Bounds on the lowest ²Σu⁺ and ⁴Σu⁺ levels of C₃¹⁵⁺ (line, R = 1 bohr)

Three electrons move in the continuum around fixed nuclei: C(1), C(2) and C(3) lie on a line in that order, with spacing R, where R = 1. In atomic units Ĥ = h₁ + h₂ + h₃ + 1/r₁₂ + 1/r₁₃ + 1/r₂₃, with h = −∇²/2 − 6/r_C(1) − 6/r_C(2) − 6/r_C(3). Energies omit the nuclear repulsion, 2·36/1 + 36/2 = 90. The point group is D∞h, of whose rotations about the z axis only multiples of 45° are used to sort the states. In each of the sectors ²Σu⁺ (transforming like z) and ⁴Σu⁺, the levels are E₀ ≤ E₁ ≤ …, with each multiplet counted once. Enclose E₀.

Bounds are rounded outwards (lower ones and ρ down, upper ones up). Percentage gaps come from the printed numbers.

The simplest bound unites the centres. With the hydrogen-like g_A = −∇²/2 − 18/r_A, h = (1/3)g_C(1) + (1/3)g_C(2) + (1/3)g_C(3), so dropping the repulsion and filling each g's shells gives at least −364.5 for doublets (1s² 2s) and −243 for quartets (1s 2s 2p). The states of h below −7.8 are counted by the eigenvalues above 1 of its Birman–Schwinger kernel. Expanding that in 1950 Sturmians, with a bound on the rest, shows that eigenvalue number 25 is at most 0.973, so there are only 24: 6×σg + 4×σu + 3×πu + 2×πg + δg + δu. Gaussian orbitals |i⟩ approximate those, and πg + 2×πu + 3×σg + 2×σu more allow for correlation. Bounds on their residuals prove h ≥ Σ eᵢ|i⟩⟨i| − 7.8(1 − P), where P projects on all 35. These are the main ones used below, with their radius about the centre of charge, their mean inverse distance from each kind of centre (which shows where they sit) and their e:

orbital | √⟨r²⟩ | ⟨1/r_C(1)⟩ | ⟨1/r_C(2)⟩ | e
1σg | 0.321 | 1.04 | 5.86 | −30.085
1σu | 1.01 | 3.21 | 1.04 | −27.129
2σg | 1.01 | 3.21 | 1.20 | −26.996
2σu | 0.723 | 1.35 | 1.85 | −15.994
1πu | 0.76 | 0.96 | 1.72 | −15.328
3σg | 0.85 | 1.14 | 2.04 | −14.537
1πg | 1.1 | 1.13 | 1.06 | −13.000
1δg | 1.1 | 0.78 | 1.07 | −10.293

Without repulsion a configuration has its bare energy, the sum of its e. Bazley's projection restores part of the repulsion: by Cauchy–Schwarz, 1/r₁₂ is at least the operator that is (Q r₁₂ Q)⁻¹ on a set Q of orbital pairs and 0 elsewhere. One use of it is to split Ĥ into pairs, as half the sum of hᵢ + hⱼ + 2/rᵢⱼ. Each term is then above −55.227 (³Σu⁺) as a triplet and −55.497 (¹Σg⁺) as a singlet. That gives (3/4)(−55.227 − 55.497) ≥ −83.043 for doublets, which have on average 3/2 pairs of each kind, and (3/2)(−55.227) ≥ −82.841 for quartets, whose three pairs are all triplets. With the three projected repulsions kept together, a state with an electron outside P is only known to lie above the other two electrons' bound plus that electron's −7.8. That is a ceiling on the bounds, at −57.253 − 7.8 = −65.053 for doublets and −56.213 − 7.8 = −64.013 for quartets. With all pairs in Q, the sectors with the lowest bounds are:

sector | lowest configuration | bare | configurations | E₀ ≥
²Σu⁺ | (1σg)² 1σu | −30.085 − 30.085 − 27.129 = −87.299 | 1124 | −82.458
²Σg⁺ | (1σg)² 2σg | −30.085 − 30.085 − 26.996 = −87.166 | 1144 | −82.140
²Πu | (1σg)² 1πu | −30.085 − 30.085 − 15.328 = −75.498 | 1441 | −69.935
²Πg | (1σg)² 1πg | −30.085 − 30.085 − 13.000 = −73.170 | 1415 | −69.187
²Δg | (1σg)² 1δg | −30.085 − 30.085 − 10.293 = −70.463 | 844 | −65.745
⁴Σu⁺ | 1σg 1σu 2σg | −30.085 − 27.129 − 26.996 = −84.210 | 486 | −81.659
⁴Σg⁺ | 1σg 1σu 2σu | −30.085 − 27.129 − 15.994 = −73.208 | 460 | −69.720
⁴Πg | 1σg 1σu 1πu | −30.085 − 27.129 − 15.328 = −72.542 | 673 | −69.238
⁴Πu | 1σg 2σg 1πu | −30.085 − 26.996 − 15.328 = −72.409 | 663 | −69.075
⁴Δu | 1σg 1σu 1δg | −30.085 − 27.129 − 10.293 = −67.507 | 383 | −64.851

The next bare energies in ²Σu⁺ are 1σg 1σu 2σg at −84.210, 1σu (2σg)² at −81.121 and (1σg)² 2σu at −76.164. The next bare energies in ⁴Σu⁺ are 1σg 2σg 2σu at −73.075, 1σg 1σu 3σg at −71.751 and 1σu 2σg 3σg at −68.662. With Q limited to pairs of the lowest orbitals (44 s in all), the ceiling and the first two levels' bounds are:

orbitals | ²Σu⁺ ceiling | E₀ ≥ | E₁ ≥ | ⁴Σu⁺ ceiling | E₀ ≥ | E₁ ≥
2 | −65.431 | −83.262 | −83.217 | −64.882 | −83.262 | −73.077
3 | −65.384 | −82.819 | −81.481 | −64.056 | −81.762 | −72.108
4 | −65.372 | −82.769 | −81.430 | −64.032 | −81.715 | −70.770
7 | −65.278 | −82.687 | −81.364 | −64.032 | −81.709 | −69.787
12 | −65.272 | −82.677 | −81.342 | −64.030 | −81.695 | −69.748
18 | −65.266 | −82.661 | −81.330 | −64.025 | −81.687 | −69.719
24 | −65.237 | −82.633 | −81.316 | −64.023 | −81.682 | −69.659
30 | −65.216 | −82.604 | −81.276 | −64.017 | −81.667 | −69.634
35 | −65.053 | −82.458 | −81.176 | −64.013 | −81.659 | −69.562

For a normalized ψ of K symmetrized correlated Gaussians, λ = ⟨Ĥ⟩ is an upper bound and r = (Ĥ − λ)ψ is the residual. If λ < ρ ≤ E₁, then (Ĥ − E₀)(Ĥ − ρ) ≥ 0, which gives Temple's E₀ ≥ λ − ‖r‖²/(ρ − λ). Even with half its kinetic energy, h is certified to stay above −60. So with T the electrons' kinetic energy and any s > 0, Ĥ + c ≥ (T + s)/2 for c = 180 + s/2. Dividing the product by Ĥ + c discounts the residual's short wavelengths, and gives the weighted bound E₀ ≥ λ − μ(ρ + c)/(ρ − λ) for a certified μ ≥ 2⟨r|(T + s)⁻¹|r⟩. Both norms are rounded up far enough to cover the rounding of λ.

²Σu⁺ has ρ = −81.18, s = 50 and c = 205:

K | λ | ‖r‖² | μ | Temple's bound | weighted bound | seconds
4 | −80.509 | 812 | 1.62 | no bound | no bound | 0.2
8 | −81.235 | 587 | 0.521 | −10754.0 | −1254.149 | 0.5
16 | −81.797 | 621 | 0.668 | −1088.3 | −215.852 | 1.1
32 | −82.112 | 381 | 0.187 | −491.0 | −106.956 | 3.6
64 | −82.196 | 210 | 0.0561 | −288.9 | −89.033 | 13
128 | −82.219 | 119 | 0.0115 | −196.8 | −83.590 | 52
256 | −82.223 | 53.3 | 0.00211 | −133.4 | −82.474 | 210

In the last row ρ − λ = 1.043, so the weighted bound subtracts 0.00211·123.82/1.043 ≤ 0.251.

⁴Σu⁺ has ρ = −69.57, s = 50 and c = 205:

K | λ | ‖r‖² | μ | Temple's bound | weighted bound | seconds
4 | −80.622 | 849 | 1.59 | −157.5 | −100.106 | 0.2
8 | −81.309 | 646 | 0.542 | −136.4 | −87.562 | 0.5
16 | −81.545 | 326 | 0.0952 | −108.8 | −82.622 | 1.2
32 | −81.587 | 176 | 0.0235 | −96.3 | −81.852 | 3.6
64 | −81.5961 | 81.7 | 0.00367 | −88.39 | −81.6375 | 15
128 | −81.59751 | 36.2 | 0.000576 | −84.61 | −81.60400 | 57
256 | −81.597720 | 16.7 | 8.78×10⁻⁵ | −82.99 | −81.598709 | 220

In the last row ρ − λ = 12.027720, so the weighted bound subtracts 8.78×10⁻⁵·135.43/12.027720 ≤ 0.000989.

Here are the lower bounds together. In brackets is each one's gap to the best upper bound, relative to the ionization energy (the ion's ground energy, from a separate trial function, less this level's upper bound: −56.996 + 82.223 = 25.227 for ²Σu⁺) and the mean electron repulsion (2.558 for ⁴Σu⁺).

method | ²Σu⁺ | ⁴Σu⁺
united centres | −364.5 (1119%) | −243 (6310%)
bare | −87.299 (20%) | −84.210 (102%)
pairs | −83.043 (3.3%) | −82.841 (49%)
Bazley, 35 orbitals | −82.458 (0.93%) | −81.659 (2.4%)
Temple | −133.4 (203%) | −82.99 (54%)
weighted | −82.474 (0.99%) | −81.598709 (0.039%)
E₀ ∈ | [−82.458, −82.223] | [−81.598709, −81.597720]

⁴Σu⁺ − ²Σu⁺ is in [0.624291, 0.860280], and the first row whose bound on ⁴Σu⁺ proves that order is "Bazley, 35 orbitals". Adding 90 for the centres puts ²Σu⁺ above 7.542, at least 61.542 above separated ground-state C⁵⁺ + C⁵⁺ + C⁵⁺ (−18 − 18 − 18 = −54). Adding 90 for the centres puts ⁴Σu⁺ above 8.401, at least 62.401 above separated ground-state C⁵⁺ + C⁵⁺ + C⁵⁺. The lowest doublet is ²Σu⁺, as the same methods give ²Σg⁺ ≥ −82.140, ²Πu ≥ −69.935, ²Πg ≥ −69.187 and at least −65.745 in every other sector. The lowest quartet is ⁴Σu⁺, as the same methods give ⁴Σg⁺ ≥ −69.720, ⁴Πg ≥ −69.238, ⁴Πu ≥ −69.075 and at least −64.851 in every other sector. The last trial functions have these means, which are not bounds (Σ runs over the electrons or their pairs, and equivalent centres are averaged):

state | kinetic energy | r₁₂ | Σ1/rᵢⱼ | Σ1/r_C(1) | Σ1/r_C(2)
²Σu⁺ | 49.885 | 1.13 | 3.782 | 6.463 | 9.723
⁴Σu⁺ | 54.077 | 1.35 | 2.558 | 7.481 | 8.076